Inner projections for two electrons on a sphere, with truncated Coulomb repulsion

Two electrons on the surface of a sphere in ℝ³ have H = −½(∇₁² + ∇₂²) + V, with V = 5/(0.5 + r) along the chord r, for unit radius. E is the second level of symmetry ³P°, whose states are functions of r times z₁ − z₂.

Bounds are rounded outwards (lower ones down, upper ones up). Gaps come from the printed numbers.

Write the state as f(r) times the free state with orbital momenta 0 and 1. On f, H = 1 + K + V, and means ⟨…⟩ have the weight r³ on [0, 2]. Here Krᵏ = ¼k(k + 4) rᵏ − k(k + 2) rᵏ⁻², so Kr² = −8 + 3r² and Kr³ = −15r + (21/4)r³. Its levels are 0, 3, 8, 15, … ⟨Krᵏ⟩ = 0 and ⟨r⟩ = 8/5 give ⟨r²⟩ = 8/3, ⟨r³⟩ = 32/7, ⟨r⁴⟩ = 8, ⟨r⁵⟩ = 128/9, ⟨r⁶⟩ = 128/5 and ⟨r⁷⟩ = 512/11.

Schwarz's inequality gives V ≥ |g⟩⟨g|/⟨g²/V⟩ for any g. Choosing g = (K − ε)f makes this weaker repulsion solvable: it lifts as many of K's levels above ε as the quadratic form G = ⟨fg⟩ + ⟨g²/V⟩ has negative directions. Try f = 1 − (3/8)r², with Kf = 3 − (9/8)r² and 1/V = (0.5 + r)/5:
⟨f²⟩ = ⟨1 − (3/4)r² + (9/64)r⁴⟩ = 1 − 2 + 9/8 = 1/8
⟨(0.5 + r)f²⟩ = ⟨1/2 + r − (3/8)r² − (3/4)r³ + (9/128)r⁴ + (9/64)r⁵⟩ = 131/560.
So G = (131/2800)(ε − 3)² − (1/8)(ε − 3), negative from 3.000 to 5.672. Hence E − 1 ≥ 5.671.

At ε = 5.864, one of two levels must be lifted:
f = 1 + 0.11r² − 0.27r³
g = −6.744 + 4.05r − 0.31504r² + 0.16578r³
⟨fg⟩ ≈ ⟨−6.744 + 4.05r − 1.05688r² + 2.43216r³ − 1.1281544r⁴ + 0.1032966r⁵ − 0.0447606r⁶⟩ ≈ −0.665900
⟨g²/V⟩ ≈ ⟨4.5481536 + 3.6336672r − 8.860104r² + 3.6515654r³ − 0.81336611r⁴ + 0.27796817r⁵ − 0.018142632r⁶ + 0.0054966017r⁷⟩ ≈ 0.665734.
G ≈ −0.000166 < 0, so E − 1 ≥ 5.864. Bazley's projection on 2, 3, 4, 8 and 16 of K's eigenfunctions gives 5.797, 5.855, 5.8629, 5.86580 and 5.8659220.

Building f from the first n of 1, r², r³, …, with Rayleigh–Ritz in the same, encloses E − 1. Gaps are relative to V's shift of this level, about 2.87.
n | lower | upper | gap | time
3 | 5.8649 | 5.8663 | 0.049% | 10 ms
4 | 5.86567 | 5.86597 | 0.010% | 20 ms
6 | 5.8659185 | 5.8659259 | 0.00026% | 30 ms
8 | 5.86592518 | 5.86592536 | 6.3×10⁻⁶% | 40 ms
12 | 5.86592535088 | 5.86592535098 | 3.5×10⁻⁹% | 80 ms
So 6.86592535088 ≤ E ≤ 6.86592535098.